The Neumann gap of a polyomino of 25 squares

· · · · A · · · ·
· · · · B · · · ·
· · · · C · · · ·
· · · D E · F · G
H I J K L M N O P
· Q R · S T · · ·
U V · · W · · · ·
· · · · X · · · ·
· · · · Y · · · ·

With ∂ψ/∂n = 0 on the boundary of these 25 unit squares, the continuum −∇² has λ₁ = 0. Bound λ₂. Does the Payne–Weinberger bound for convex regions survive?

Bounds are rounded outwards (lower ones down, upper ones up). Widths and ratios come from the printed bounds.

Let m be the mean of ψ on a square. Over adjacent pairs, Σ(m − m′)² ≤ ∫|∇ψ|², and the variance within the squares is at most ∫|∇ψ|²/π². Adding the variances between and within them gives 1/λ₂ ≤ 1/a + 1/π², where a is the gap of the squares' graph Laplacian.

Dropping DK, QR and ST leaves a tree. Join every pair of squares by its path. By Cauchy–Schwarz, 25/a is at most the largest total length of the paths through one link.

link | smaller side | sizes | each side's summed distances to it | total length
KL | HIJKQRUV | 8, 17 | 20, 42 | 8×17 + 17×20 + 8×42 = 812
JK | HIJQRUV | 7, 18 | 13, 59 | 7×18 + 18×13 + 7×59 = 773
LM | FGMNOPT | 7, 18 | 13, 50 | 7×18 + 18×13 + 7×50 = 710
IJ | HIQUV | 5, 20 | 7, 78 | 5×20 + 20×7 + 5×78 = 630
MN | FGNOP | 5, 20 | 7, 69 | 5×20 + 20×7 + 5×69 = 585
EL | ABCDE | 5, 20 | 7, 58 | 5×20 + 20×7 + 5×58 = 530
LS | SWXY | 4, 21 | 6, 60 | 4×21 + 21×6 + 4×60 = 450
IQ | QUV | 3, 22 | 3, 99 | 3×22 + 22×3 + 3×99 = 429
NO | GOP | 3, 22 | 3, 90 | 3×22 + 22×3 + 3×90 = 402
SW | WXY | 3, 22 | 3, 81 | 3×22 + 22×3 + 3×81 = 375
CE | ABC | 3, 22 | 3, 79 | 3×22 + 22×3 + 3×79 = 369
QV | UV | 2, 23 | 1, 121 | 2×23 + 23×1 + 2×121 = 311
OP | GP | 2, 23 | 1, 112 | 2×23 + 23×1 + 2×112 = 293
WX | XY | 2, 23 | 1, 103 | 2×23 + 23×1 + 2×103 = 275
BC | AB | 2, 23 | 1, 101 | 2×23 + 23×1 + 2×101 = 271
UV | U | 1, 24 | 0, 144 | 24 + 144 = 168
GP | G | 1, 24 | 0, 135 | 24 + 135 = 159
XY | Y | 1, 24 | 0, 126 | 24 + 126 = 150
AB | A | 1, 24 | 0, 124 | 24 + 124 = 148
HI | H | 1, 24 | 0, 104 | 24 + 104 = 128
FN | F | 1, 24 | 0, 95 | 24 + 95 = 119
JR | R | 1, 24 | 0, 89 | 24 + 89 = 113
DE | D | 1, 24 | 0, 84 | 24 + 84 = 108
MT | T | 1, 24 | 0, 80 | 24 + 80 = 104

So a ≥ 25/812 and λ₂ ≥ 0.0306. The full Laplacian has the diagonal (1, 2, 2, 2, 3, 1, 1, 1, 3, 3, 3, 4, 3, 3, 2, 2, 3, 2, 3, 2, 1, 2, 2, 2, 1). With 0.0662 taken off it, the pivots are 0.934, 0.863, 0.775, 1.93, 1.13, 0.934, 0.934, 0.934, 1.86, 2.40, 1.76, 1.84, 2.39, 1.44, 1.24, 0.057, 2.21, 0.485, 1.48, −3.30, 0.934, 0.087, 1.16, 1.07, 0.00057. Only T's is negative, so a > 0.0662 and λ₂ ≥ 0.0657. From above, try a bilinear ψ with these corner values:

  ·   ·   ·   ·  −4  −4   ·   ·   ·   ·
  ·   ·   ·   ·  −4  −4   ·   ·   ·   ·
  ·   ·   ·   ·  −3  −3   ·   ·   ·   ·
  ·   ·   ·  −4  −3  −2  15  15  24  24
−19 −18 −15  −7  −2   3  13  16  22  23
−19 −19 −16 −12   1   6  10  17  21  23
−22 −20 −18 −16   7   7   7   ·   ·   ·
−22 −21 −21   ·   9   9   ·   ·   ·   ·
  ·   ·   ·   ·  11  11   ·   ·   ·   ·
  ·   ·   ·   ·  11  11   ·   ·   ·   ·

Summed from A to Y, ∫|∇ψ|² = (0 + 6 + 4 + 76 + 124 + 24 + 16 + 4 + 60 + 286 + 556 + 204 + 330 + 172 + 154 + 16 + 52 + 112 + 136 + 46 + 16 + 34 + 24 + 24 + 0)/6 = 1238/3, ∫ψ² = (576 + 444 + 274 + 610 + 94 + 7842 + 19468 + 12658 + 10434 + 5764 + 1162 + 246 + 2460 + 7138 + 13072 + 17830 + 12016 + 8704 + 1054 + 2044 + 16264 + 14416 + 2316 + 3612 + 4356)/36 = 82427/18 and ∫ψ = 3/2. Without its mean, ψ gives λ₂ ≤ 0.0902. On triangles of diameter h, Crouzeix–Raviart elements with Liu's correction, and conforming linear ones, give these lower and upper bounds:

h | edges | lower | upper | width/upper | time
1 | 173 | 0.0703 | 0.0922 | 24% | 20 ms
1/2 | 646 | 0.0765 | 0.0854 | 10% | 40 ms
1/4 | 2492 | 0.0791 | 0.0827 | 4.4% | 70 ms
1/8 | 9784 | 0.0802 | 0.0817 | 1.8% | 0.4 s (also bounding λ₃ to λ₆)

The farthest corners are 9 apart across and 4 in height. For a convex region, Payne and Weinberger would give λ₂ ≥ π²/97 ≥ 0.10174. Here that is false: it is 1.25 times the upper bound 0.0817, and the bilinear trial state already refutes it.